First stop band of a dielectric stack of four layers

An infinite stack of period 1 has thicknesses d = 0.1, 0.6, 0.2 and 0.1 and permittivities ε = 2, 3, 2 and 2.25. Let ν be the period over the vacuum wavelength, and λ = (2πν)². At normal incidence −(p u′)′ = λ w u, with p = 1 and w = ε. Bound the edges ν₁ and ν₂ of the first gap.

Bounds are rounded outwards (lower ones down, upper ones up). Percentages come from the printed numbers, and those after “at least” are rounded down.

The edges are the two lowest antiperiodic eigenvalues λⱼ = 1/xⱼ, and by Hadamard's theorem the period's transfer matrix has (2 + tr T)/4 = Π(1 − λxⱼ). A layer with r = d/p, m = wd and φ² = λrm multiplies (u, pu′) by [[cos φ, r sin φ/φ], [−λm sin φ/φ, cos φ]]. The running product T is a power series with exact rational coefficients, shown here cut short and rounded:

through layer | r | m | T₁₁ | T₁₂ | T₂₁ | T₂₂
1 | 0.1 | 0.2 | 1 − 0.01λ + 1.6667×10⁻⁵λ² | 0.1 − 0.00033333λ | −0.2λ + 0.00066667λ² | 1 − 0.01λ + 1.6667×10⁻⁵λ²
2 | 0.6 | 1.8 | 1 − 0.67λ + 0.076017λ² | 0.7 − 0.16833λ | −2λ + 0.45067λ² | 1 − 0.73λ + 0.087017λ²
3 | 0.2 | 0.4 | 1 − 1.11λ + 0.19855λ² | 0.9 − 0.345λ | −2.4λ + 0.804λ² | 1 − 1.05λ + 0.18755λ²
4 | 0.1 | 0.225 | 1 − 1.3613λ + 0.29236λ² | 1 − 0.4605λ | −2.625λ + 1.0816λ² | 1 − 1.2638λ + 0.27777λ²

The full, unrounded product has
(2 + tr T)/4 ≈ 1 − 0.65625 λ + 0.1425316 λ² − 0.01237539 λ³ + 0.0005755317 λ⁴ − 1.665234×10⁻⁵ λ⁵ + …

The xⱼ are the Green's operator's eigenvalues, all positive, and Newton's identities give its traces sₙ = Σ xⱼⁿ:
s₁ = Σr Σm/4 = 1×2.625/4 = 0.65625
s₂ ≈ 0.65625 s₁ − 0.1425316 × 2 ≈ 0.1456009
s₃ ≈ 0.65625 s₂ − 0.1425316 s₁ + 0.01237539 × 3 ≈ 0.03914040
s₄ ≈ 0.65625 s₃ − 0.1425316 s₂ + 0.01237539 s₁ − 0.0005755317 × 4 ≈ 0.01075238
s₅ ≈ 0.65625 s₄ − 0.1425316 s₃ + 0.01237539 s₂ − 0.0005755317 s₁ + 1.665234×10⁻⁵ × 5 ≈ 0.002984942

Since x₁ ≤ s₁, ν₁ ≥ 0.196 (Lyapunov, Krein). The ratio sₙ/sₙ₋₁ bounds x₁ from below, being a weighted mean of the xⱼ. Likewise the roots of (s₃ − xs₂)(s₅ − xs₄) = (s₄ − xs₃)² are Ritz values, and bound x₁ and x₂ from below. From these s₂ to s₅, x² − 0.409637x + 0.0362703 ≈ 0, so x₁ ≥ 0.28018 and x₂ ≥ 0.129. Each leaves less of s₅ for the other: x₁⁵ + x₂⁵ ≤ s₅, with x₂ ≤ x₁, gives x₁ ≤ 0.31185 and x₂ ≤ 0.264. The exact traces confirm all four. Without rounding, in terms of ν = 1/(2π√x), and ending at other traces, against a true gap of about 0.03270 (uncertified, from the roots of 2 + tr T):

last trace | ν₁ | ν₂ | share of the gap proved
1 | ≥ 0.196 | ≥ 0.277 | none
2 | [0.257, 0.338] | ≥ 0.306 | none
3 | [0.273, 0.307] | ≥ 0.306 | none
4 | [0.280, 0.304] | [0.308, 0.966] | 12.2%
5 | [0.285, 0.301] | [0.310, 0.443] | 27.5%
6 | [0.2907, 0.2960] | [0.317, 0.340] | 64.2%
7 | [0.29298, 0.29364] | [0.3243, 0.3275] | 93.8%
8 | [0.293248, 0.293315] | [0.32575, 0.32616] | 99.2%
9 | [0.2932752, 0.2932819] | [0.325949, 0.326000] | 99.9%

Nine traces take 32 ms and forbid 0.2932819 < ν < 0.325949, a band 11% as wide as its central frequency. By their upper bounds, the two edges supply at least 44% and 36% of s₁, and 65% and 34% of s₃. The travel time is Σ√(rm) ≈ 0.141 + 1.04 + 0.283 + 0.150, so Bragg's condition gives ν ≈ 0.310, inside the gap.